SU(2) electrons at fillings 1/2, 2/3 and 4/3 of bilayer graphene's N = 2 Landau level, with Rytova–Keldysh screening

Electrons with two degenerate flavours on the infinite plane are confined to bilayer graphene's N = 2 Landau level, with ν particles per flux quantum. Lengths are in magnetic lengths ℓ, and energies in e²/ℓ. The sheet is polarizable, with screening length 3. The pair potential is v(r) = ∫₀^∞ exp(−z) dz/√(r² + 9z²), with transform v̂(k) = 2π/(k(1 + 3k)). The level's form factor is F = 1 − (1/2)x + (1/16)x², with x = k². We bound ε, the least interaction energy per particle less the uniform mean field, over all flavour states, in this projected model.

Bounds are rounded outwards: lower ones down, and upper ones (the trial states' energies) up. Gaps and percentages come from the printed numbers.

The guiding centres Rⱼ have a structure factor s = ⟨|Σⱼ exp(ik·Rⱼ)|²⟩/N ≥ 0, averaged over angles and without the mean density's peak. Write x = k² and [f] = ∫s f exp(−x/2) dx. A particle has on average aₘ = 2ν − 2(−1)ᵐ + [Lₘ] ≥ 0 partners of relative angular momentum m, with Laguerre's Lₘ(x). Swapping a pair's flavours gives −(−1)ᵐ, so the SU(2) generators' structure factor, also nonnegative, has moments [Lₘ]′ = 3 − (3/2)aₘ for even m and −3 + (1/2)aₘ for odd m. Pairs of holes can't be negative in number either, so aₘ ≥ 12 − 12/ν for odd m and 4 − 4/ν for even m. With U = (1 − (1/2)x + (1/16)x²)² v̂/(4π), ε = ε₀ + [U]/2, where ε₀ = −½∫U exp(−x/2) dx = −0.180283, rounded down. Since s ≥ 0, any W ≤ U has [W] ≤ [U], and any Y ≥ 0 has [Y] ≥ 0. A certificate is a W whose moment the constraints bound from below. Interval arithmetic proves each inequality for all x > 0.

ν = 1/2. No short certificate was found that gains much.

ν = 2/3. No short certificate was found that gains much.

ν = 4/3. No short certificate was found that gains much.

Upper bounds come from Hartree–Fock states with full flavours and one partly filled. Uniform occupation f of a flavour gives its particles fε₀.

State | ν = 1/2 | ν = 2/3 | ν = 4/3
uniform occupation | −0.0901 | −0.1201 | −0.15023
stripes | −0.1624 (period 4.8) | −0.1674 (period 5) | −0.17384 (period 5)
triangular Wigner crystal | −0.1662 | −0.1726 (of holes) | −0.17646
triangular crystal of 2-particle bubbles | −0.1660 | −0.1696 (of holes) | −0.17496
triangular crystal of 3-particle bubbles | −0.1633 | −0.1632 (of holes) | −0.17177
triangular crystal of 4-particle bubbles | −0.1586 | −0.1553 (of holes) | −0.16782

Optimized lower bounds follow, first from the pair constraints up to a given m, and last with one group of them left out.

Constraints | ν = 1/2 | ν = 2/3 | ν = 4/3 | Time
s ≥ 0 alone | −0.1803 | −0.1803 | −0.18029 | –
m ≤ 1 | −0.1803 | −0.1803 | −0.18029 | 0.05 s
m ≤ 3 | −0.1803 | −0.1803 | −0.18029 | 0.05 s
m ≤ 5 | −0.1803 | −0.1803 | −0.18029 | 0.05 s
m ≤ 7 | −0.1802 | −0.1803 | −0.18026 | 0.09 s
m ≤ 11 | −0.1802 | −0.1803 | −0.18026 | 0.1 s
m ≤ 15 | −0.1802 | −0.1803 | −0.18026 | 0.2 s
m ≤ 19 | −0.1802 | −0.1803 | −0.18026 | 0.2 s
m ≤ 19 without aₘ ≥ 0 | −0.1803 | −0.1803 | −0.18026 | –
m ≤ 19 without the flavour channel | −0.1802 | −0.1803 | −0.18026 | –
m ≤ 19 without hole pairs | – | – | −0.18029 | –

With gaps relative to the best trial energy:
At ν = 1/2, −0.1802 ≤ ε ≤ −0.1662 (8.4%); at maximal polarization, the pair constraints of the one partly filled flavour give no better bound.
At ν = 2/3, −0.1803 ≤ ε ≤ −0.1726 (4.5%); at maximal polarization, the pair constraints of the one partly filled flavour give ε ≥ −0.1788.
At ν = 4/3, −0.18026 ≤ ε ≤ −0.17646 (2.2%); at maximal polarization, the pair constraints of the one partly filled flavour give ε ≥ −0.17953.